Quantum bond vibrations in an acyclic C₉H₁₁⁺ skeleton

In a Su–Schrieffer–Heeger model without Coulomb terms, 8 π electrons in all, each of spin ½, move on 9 carbon atoms, bonded along 1–2–3–4–5–6, 4–8–9, 5–7. The one-electron matrix h has −t on each of the 8 bonds, and each t is the coordinate of its own untruncated oscillator, with the potential (t − 1)²/κ and the quantum ω. In units of an unstrained bond's hopping, κ = 1 and ω = 0.1. Enclose the ground energy E, counted from the free oscillators' zero-point energy.

Bounds are rounded outwards (lower ones down, upper ones up), and both terms of a bond's energy are rounded so as to lower it. The tables' gaps come from the printed numbers.

At t = 1, det(x + h) = x(x² − 2)(x⁶ − 6x⁴ + 7x² − 1). The occupied Hückel levels are −2.119, −1.414, −1.159, −0.407, which before rounding give −10.199. A Lewis structure that doubles 1–2, 3–4, 5–7, 8–9, at t = 2, gives E ≤ −4·3 = −12.

At any geometry the electrons' energy is at least −tr|X| − μ, with X = h − μ, and tr|X| ≤ tr(A + XA⁻¹X)/2 for every matrix A > 0. That is quadratic in the t's, so H lies above a set of softened harmonic oscillators. For μ = 0 and a diagonal A, each atom adds −A/2. A bond gains −ct², with c the mean of 1/A on its two atoms, and its ground energy is −c/(1 − κc) + (ω/2)(√(1 − κc) − 1).
A = 2.3, as in McClelland's bound, gives E ≥ −9·1.15 − 8(0.7693 + 0.0125) = −16.6044. Better, take A = 1.9 on the four atoms with one bond, 2.5 on the three atoms with two bonds and 2.9 on the two atoms with three bonds:
two bonds of type 1–2: c = 44/95, 1 − κc = 51/95, energy −0.8628 − 0.0134
two bonds of type 1–3: c = 240/551, 1 − κc = 311/551, energy −0.7718 − 0.0125
one bond of type 2–2: c = 2/5, 1 − κc = 3/5, energy −0.6667 − 0.0113
two bonds of type 2–3: c = 54/145, 1 − κc = 91/145, energy −0.5935 − 0.0104
one bond of type 3–3: c = 10/29, 1 − κc = 19/29, energy −0.5264 − 0.0096
So E ≥ −(4·1.9 + 3·2.5 + 2·2.9)/2 − 2·0.8762 − 2·0.7843 − 1·0.678 − 2·0.6039 − 1·0.536 = −16.1928.

From above, relaxing the bonds to t = 1 + κp, with p the bond order, moves the levels to −3.29, −2.37, −2.10, −1.00, at an elastic cost of 3.700. From the unrounded levels, that determinant gives E ≤ −13.805, and mixing in states with one phonon and one electron–hole pair gives E ≤ −13.834 (20 ms). The unrounded levels' HOMO–LUMO gap goes from 0.407 to 1.002. The tables give upper minus lower bound relative to the upper bound's gain over Hückel, here 3.635. The choice A = |X|, with μ at the Fermi level, makes the inequality exact at one geometry. At the relaxed one its diagonal is 1.79, 2.29, 2.06, 2.37, 2.64, 1.38, 1.38, 2.27, 1.82. The first two rows are worked above, and the last bound is a separate certificate with a full matrix A.
A | E ≥ | gap
a number | −16.6044 | 76%
by number of bonds | −16.1928 | 65%
|X| with every t ≈ 1.63 | no bound: the oscillators are unstable | undefined
|X| at the relaxed geometry | no bound: the oscillators are unstable | undefined
optimized (50 ms) | −14.009 | 4.8%

The optimized A leaves frequencies of 0.16, 0.31, 0.44, 0.53, 0.61, 0.73, 0.76, 0.79 times ω. Against the determinant it loses 0.204, 9.5% of that in the potential's minimum and 90.5% in zero-point energy, while the phonon admixture gains 0.029. Uncertified:
bonds | Hückel p | relaxed t | mean t in the lower bound
1–2 | 0.86 | 1.93 | 1.89
2–3 | 0.50 | 1.37 | 1.40
3–4 | 0.73 | 1.84 | 1.78
4–5 | 0.37 | 1.29 | 1.30
4–8 | 0.45 | 1.33 | 1.36
5–6, 5–7 | 0.65 | 1.68 | 1.66
8–9 | 0.88 | 1.94 | 1.91

one change | range of relaxed t | E ≥, relaxed A | E ≥, optimized A | E ≤ | gap
ω = 0.03 | as above | unstable | −13.874 | −13.814 | 1.7%
ω = 0.3 | as above | unstable | −14.349 | −13.886 | 13%
ω = 0.5 | as above | unstable | −14.657 | −13.932 | 19%
ω = 1 | as above | unstable | −15.353 | −14.027 | 35%
κ = 0.1 | 1.04 to 1.09 | −10.578 | −10.578 | −10.554 | 6.8%
κ = 0.2 | 1.07 to 1.18 | −10.957 | −10.956 | −10.912 | 6.2%
κ = 0.3 | 1.10 to 1.27 | −11.336 | −11.334 | −11.271 | 5.9%
κ = 1.2 | 1.33 to 2.14 | unstable | −14.787 | −14.580 | 4.7%
κ = 1.5 | 1.38 to 2.43 | unstable | −15.968 | −15.708 | 4.7%